A strict-correlation bound on the ground state of three electrons hopping on 5 sites of a body-centred cubic lattice

A finite lattice model has three spin-½ electrons, at most two per site. With coordinates in units of 1/√3, the sites are A (2,3,0), B (1,0,1), C (1,2,1), D (0,1,2), E (2,1,2). The Coulomb pair energy 120/r is rounded to w = 120, 104, 73, 63, 60 at squared distances r² = 1, 4/3, 8/3, 11/3, 4. A pair on one site has w = 360. A trap 24r² around C gives the rounded site energies v = A 24, B 32, C 0, D 24, E 24. With n_i counting the particles on site i, the Hamiltonian is Ĥ = T + Σ v_i n_i + W, where W is the total repulsion and T hops with amplitude −t = −20 along the bonds AC, BD, BE, CD, CE. E₀ is its lowest eigenvalue.

Bounds are rounded outwards (lower ones down, upper ones up). Gaps come from the printed numbers.

The pair energies are
    A   B   C   D   E
A 360  63 120  60  73
B     360 104 120 120
C         360 120 120
D             360 104
E                 360

Upper bounds. Without hopping, the best configuration (list of occupied sites) is ADE, with repulsion 60 + 73 + 104 = 237 and site energy 72, so E₀ ≤ 309. A trial vector from diagonalizing 50 states of least |S_z| gives E₀ ≤ 264.45, with ⟨n⟩ = A 0.97, B 0.44, C 0.28, D 0.70, E 0.60 (rounding makes them total 2.99). Gaps are relative to the 44.55 that hopping gains.

Lower bounds. For any potential u, Ĥ = (T + Σ (v_i + u_i) n_i) + (W − Σ u_i n_i). The first part describes free fermions, and is at least the sum of its lowest filled levels, which are rounded down here. The second is classical, and is at least its minimum over the 30 configurations.
1. Take u = 0. The filled levels sum to −2·28.22 + 9.62 = −46.82. The classical minimum is 237, at ADE. So E₀ ≥ 190.18 (gap 167%).
2. Take u = −v, which leaves bare hopping. The filled levels sum to −2·42.72 − 13.25 = −98.69. The classical minimum is 237 + 72 = 309, at ADE. So E₀ ≥ 210.31 (gap 122%).
3. Take the mean field of the trial occupations, Σ_{j≠i} w_ij ⟨n_j⟩ + 180⟨n_i⟩, rounded and shifted: u = (0, 3, 47, 11, 16). The filled levels sum to −2·4.40 + 17.41 = 8.61. The classical minimum is 237 − 27 = 210, at ADE. So E₀ ≥ 218.61 (gap 103%).
4. Maximize over u, which is Kohn–Sham theory with the strictly correlated functional, and round: u = (0, 16, 58, 12, 12). The filled levels sum to −2·0.02 + 20.04 = 20.00. The classical minimum is 287 − 74 = 213, at ABC (tied with ADE). So E₀ ≥ 233.00 (gap 71%).

Before u is rounded, mixtures of the free ground states and of the classical minima share one density, A 1.00, B 0.46, C 0.46, D 0.54, E 0.54 (uncertified). The determinant of the filled levels is itself a trial state, with energy at most 340.3, which is worse than not hopping at all. The gap of 31.45 has two sources: the trial vector lies 20.50 above step 4's sum of levels and 10.95 above its classical minimum. Eight of the vector's likeliest configurations are
configuration | repulsion W | Σu | W − Σu above its minimum | probability
ADE | 60 + 73 + 104 = 237 | 24 | 0 | 0.403
ABD | 63 + 60 + 120 = 243 | 28 | 2 | 0.187
ABE | 63 + 73 + 120 = 256 | 28 | 15 | 0.117
ABC | 63 + 120 + 104 = 287 | 74 | 0 | 0.113
ACD | 120 + 60 + 120 = 300 | 70 | 17 | 0.076
ACE | 120 + 73 + 120 = 313 | 70 | 30 | 0.054
CDE | 120 + 120 + 104 = 344 | 82 | 49 | 0.017
BCD | 104 + 120 + 120 = 344 | 86 | 45 | 0.0088

Changing the hopping, with u optimized anew and each gap relative to that hopping's gain:
t | E₀ ≥, with u = 0 | E₀ ≥, best u | E₀ ≤ | gap
2 | 259.3 | 306.89 | 308.35 | 225%
8 | 242.1 | 286.47 | 299.38 | 134%
20 | 190.1 | 233.00 | 264.45 | 71%
80 | −101.3 | −47.79 | 17.56 | 22%
200 | −692.4 | −632.01 | −549.93 | 9.6%